Lower bounds from spin-reflection positivity for two tetrahedra that share a corner in the attractive Hubbard model

The seven sites have one orbital each, and the 12 bonds are 1–2–3–4, 5–6–7, 1–3, 1–4, 1–5, 1–6, 1–7, 2–4 and 5–7. The Hamiltonian is H = −t Σ hᵢⱼ + U Σ nᵢ↑nᵢ↓, where hᵢⱼ = Σσ (c†ᵢσ cⱼσ + h.c.) hops along a bond. Here t = −1 and U = −6, so energies are in units of |t|.

E(N) is the lowest energy of this finite lattice model with N electrons. We certify E(6) and its even neighbours.

Bounds are rounded outwards (lower ones down, upper ones up), unless marked ≈. Differences and percentages come from the printed numbers.

Every multiplet of 6 electrons has a state with three of each spin. Its amplitudes form a 35×35 matrix W, indexed by the up and down occupations a and b. H acts as L(W) = TW + WT + D∘W, where T is the one-body operator for three spinless fermions, ∘ multiplies entries and D(a, b) = −6a·b. So D is minus a Gram matrix.

Replacing a Hermitian W by |W| can't raise that term and changes no other, so some lowest state has W₀ ⪰ 0 (Lieb). If W ≻ 0 and L(W) ⪰ eW, then E(6) tr(W₀W) = tr(W₀L(W)) ≥ e tr(W₀W). This matrix form of Barta's bound needs only 35×35 factorizations for 1,225 amplitudes. The one-electron levels are −1.646, −1 (four times), 2 and 3.646. W = 1 has L(W) = 2T − 18, so the lowest three give e ≈ 2×(−3.646) − 18 = −25.292. The best determinant found gives −20.49007 and a converged Lanczos vector −21.55464. Errors below are measured from the latter, as shares of the correlation energy between the two, 1.06457.

The matrix exp(−βT) is a number-projected BCS state, and multiplying its entries by exp(−gD), a Gutzwiller factor, keeps it positive. With tr W² = 1 and δ = 10⁻⁷ added to the diagonal, the largest e and the Rayleigh quotient bracket E(6) (a dash is below −100):

β | g = 0 | g = 0.05 | g = 0.1 | g = 0.2 | g = 0.3
0.15 | [−22.9, −20.79] | [−23.4, −20.3] | [−23.8, −19.8] | [−24.5, −19.0] | [−24.8, −18.6]
0.3 | [−25.9, −21.38] | [−22.25, −21.25] | [−22.9, −20.84] | [−23.8, −19.8] | [−24.5, −19.1]
0.4 | [−39, −21.21] | [−21.84, −21.42] | [−22.43, −21.18] | [−23.5, −20.2] | [−24.3, −19.3]
0.7 | [–, −20.4] | [−33, −21.27] | [−21.83, −21.464] | [−23.0, −20.74] | [−23.9, −19.7]
1.5 | [–, −19.8] | [−44, −20.96] | [−25.4, −21.43] | [−22.7, −21.00] | [−23.7, −19.9]
3 | [–, −19.6] | [−45, −20.81] | [−26.8, −21.36] | [−23.5, −21.02] | [−23.7, −20.0]

The best lower bound here, at β = 0.7 and g = 0.1, errs by 26%, and the best upper bound, at the same point, by 8.5%. Lanczos vectors grown from W = 1 needn't be positive, so δ is tuned for their lower bounds.

steps | least eigenvalue of W | δ | E(6) ≥ | error | E(6) ≤ | error
4 | 0.03 | 0.03 | −21.98 | 40% | −21.442 | 11%
8 | 0.03 | 0.01 | −21.69 | 13% | −21.537 | 1.7%
12 | 0.02 | 0.01 | −21.76 | 19% | −21.55421 | 0.040%

After 18 Lanczos steps, W's eigenvalues begin 0.416, 0.416, 0.416, 0.416 and 0.161. With δ = 10⁻⁷ it proves −21.55466 ≤ E(6) ≤ −21.55464, in <0.01 s. Other sectors go the same way.

N | size of W | free electrons | E(N) ≥ | E(N) ≤ | E(N) − E(N − 2)
2 | 7 | −3.292 | −7.5608 | −7.5607 | –
4 | 21 | −5.292 | −14.5954 | −14.5953 | [−7.0347, −7.0345]
6 | 35 | −7.292 | −21.5547 | −21.5546 | [−6.9594, −6.9592]
8 | 35 | −9.292 | −28.3078 | −28.3077 | [−6.7532, −6.7530]
10 | 21 | −11.292 | −34.9323 | −34.9322 | [−6.6246, −6.6244]

So at N = 6 the next pair costs 0.2060 to 0.2064 more than the last, against 0.000 for free electrons.